The ground-state spin of spins 2 on a tetrakis hexahedron

All 14 sites have spin s = 2. H = Σ J Sᵢ·Sⱼ over 36 bonds:
J = 3 on 2–3, 3–10, 6–8, 8–14
J = 1 on the path 3–4–…–14, 1–2, 1–4, 1–6, 1–7, 2–4, 2–7, 2–12, 2–13, 3–12, 4–6, 4–10, 5–9, 5–10, 6–9, 7–13, 7–14, 9–11, 9–14, 10–12, 11–14, 12–14
Without diagonalizing, which total spin from 0 to 28 has the least energy E(S)? M is the total Sᶻ.

Bounds are rounded outwards (lower ones down, upper ones up). Differences and the percentage come from the printed bounds.

Lieb–Mattis fails on the loop 1–2–4–1, with its 3 antiferromagnetic bonds. A best collinear state turns 3, 4, 7, 8, 9, 12 down and frustrates 12 bonds, for an energy −176 + 2×48 = −80 and |M| = 4. Others tie with it at |M| = 0, 8 and 12.

S(A) sums the spins on the sites A, and a ⊗ b → c gives the sizes of two spins and of their sum. In a coupled state Sᵢ acts as gᵢS(A) (projection theorem), with g = 1 at first. Joining A to B adds the energy K times the product S(A)·S(B), where K = Σ J gᵢgⱼ over the bonds between them:
  Align S(1,5,11,13) to 8: g = 1/4.
  Align S(2,10) to 4: g = 1/2.
  Align S(4,7,9,12) to 8: g = 1/4.
  Align S(6,14) to 4: g = 1/2.
  S(2,10) with S₃, 4 ⊗ 2 → 2: product (6 − 20 − 6)/2 = −10, K = 2×3×(1/2) = 3, energy −30; g scales by (20 − 10)/6 = 5/3 and −2/3.
  S(6,14) with S₈, 4 ⊗ 2 → 2: product (6 − 20 − 6)/2 = −10, K = 2×3×(1/2) = 3, energy −30; g scales by (20 − 10)/6 = 5/3 and −2/3.
  S(2,3,10) with S(6,8,14), 2 ⊗ 2 → 4: product (20 − 6 − 6)/2 = 4, K = 0, energy 0; g scales by 1/2 and 1/2.
  S(1,5,11,13) with S(4,7,9,12), 8 ⊗ 8 → 6: product (42 − 72 − 72)/2 = −51, K = 8×1×(1/4)×(1/4) = 0.5, energy −25.5; g scales by 1/2 and 1/2.
  S(1,4,5,7,9,11,12,13) with S(2,3,6,8,10,14), 6 ⊗ 4 → 2: product (6 − 42 − 20)/2 = −28, K = 20×1×(1/8)×(5/12) + 4×1×(−1/3)×(1/8) = 0.875, energy −24.5.
So min E ≤ −2×30 − 25.5 − 24.5 = −110, with S = 2. A matrix-product state certifies E(3) ≤ −114.98. Any sector with a lower bound above that is out.

Split H − 9M into solvable pieces and their symmetry images, whose minima add up to a lower bound. M′ is a piece's own M:
  (1/4) S₂·S(1,3) − (3/4)M′ is least at 2 ⊗ 4 → 2: (1/4)×(−10) − (3/4)×2 = −4 [8 images]
  (1/6) S₂·S(3,4,7,12) is least at 2 ⊗ 8 → 6: (1/6)×(−18) = −3; likewise S₆·S(4,7,8,9), S₁₀·S(3,4,9,12) and S₁₄·S(7,8,9,12)
  (4/3) S₃·S(2,10) is least at 2 ⊗ 4 → 2: (4/3)×(−10) = −40/3; likewise S₈·S(6,14)
  (1/4) S₄·S(1,5) − (3/2)M′ is least at 2 ⊗ 4 → 5: (1/4)×2 − (3/2)×5 = −7; likewise S₇·S(1,13), S₉·S(5,11) and S₁₂·S(11,13)
  (1/6) S(1,2,4)² − M′ is least at spin 2: (1/6)×6 − 1×2 = −1 [8 images]
  (5/24) S(1,2,7)² − (5/4)M′ is least at spin 2: (5/24)×6 − (5/4)×2 = −5/4 [8 images]
  (1/4) S(2,3,4)² − (3/2)M′ is least at spin 2: (1/4)×6 − (3/2)×2 = −3/2 [8 images]
Bonds in several pieces get their full J: 5/12 + 1/3 + 1/4 = 1 on 1–2, 1–4; 4/3 + 2×1/2 + 2×1/4 + 1/6 = 3 on 2–3; 1/2 + 1/3 + 1/6 = 1 on 2–4; 2×5/12 + 1/6 = 1 on 2–7; 2×1/2 = 1 on 3–4 (and bonds equivalent by symmetry). The pieces' fields total 2×3/2 + 2×5/4 + 2×1 + 2×3/4 = 9 on 1, 2, 5, 6, 10, 11, 13, 14; 4×3/2 + 4×3/4 = 9 on 3, 8; 3×3/2 + 2×5/4 + 2×1 = 9 on 4, 7, 9, 12. Subtract the squares' s(s+1) terms, 90. The sum is −8×4 − 4×3 − 2×40/3 − 4×7 − 8×1 − 8×5/4 − 8×3/2 − 90 = −656/3, so at M = S, E(S) ≥ −656/3 + 9S. That reaches −114.98 at S ≈ 11.52, and excludes S ≥ 12.

A moment bound minimizes ⟨H⟩ requiring only ⟨O†O⟩ ≥ 0 for spin polynomials O of a given degree, and that S² acts as S(S+1) in the moments used. Optimality adds two facts about a sector's lowest state: ⟨[H, Sᵢ·Sⱼ×Sₖ]⟩ = 0, and ⟨[O, [H, O]]⟩ ≥ 0 for O = Σ c Sᵢ·Sⱼ. Certified bounds on E(S) (costs are for S = 3), with a dash where one wasn't run:
S | multiplets | degree 1 (19 moments, <0.1 s) ≥ | degree 2 (626, 1 s) ≥ | + optimality (626, 1 s) ≥ | trial ≤
0 | 7,687,615 | −141.89 | −114.04 | – | –
1 | 2.2×10⁷ | −144.97 | −115.39 | −115.25 | −114.29
2 | 3.5×10⁷ | −146.45 | −116.09 | −115.95 | −114.92
3 | 4.4×10⁷ | −147.31 | −116.19 | −116.04 | −114.98
4 | 5.0×10⁷ | −147.59 | −115.71 | −115.56 | −114.50
5 | 5.1×10⁷ | −147.33 | −114.68 | – | –
6 | 5.0×10⁷ | −146.52 | −113.11 | – | –
7 | 4.5×10⁷ | −145.17 | −111.02 | – | –
8 | 3.9×10⁷ | −143.30 | −108.40 | – | –
9 | 3.2×10⁷ | −140.90 | −105.26 | – | –
10 | 2.5×10⁷ | −137.98 | −101.60 | – | –
11 | 1.9×10⁷ | −134.54 | −97.42 | – | –
The spins not listed are already excluded.

Degree 1 removes none; degree 2 removes S = 0 and 5 to 11; optimality removes none. E(3) is enclosed to 1.06 (0.92% of 114.98). The bounds don't decide among S = 1 to 4. The trial energy for S = 2 is 0.06 above that for 3, and E(2) is enclosed to 1.03.

Uncertified mean ⟨Sᶻᵢ⟩ at M = S = 3 in the last relaxation (trial state in brackets): 1.20 (1.17) on {1,5,11,13}, −1.31 (−1.32) on {2,6,10,14}, 1.34 (1.33) on {3,8}, 0.19 (0.22) on {4,7,9,12}. Over all sites they add up to M, apart from rounding.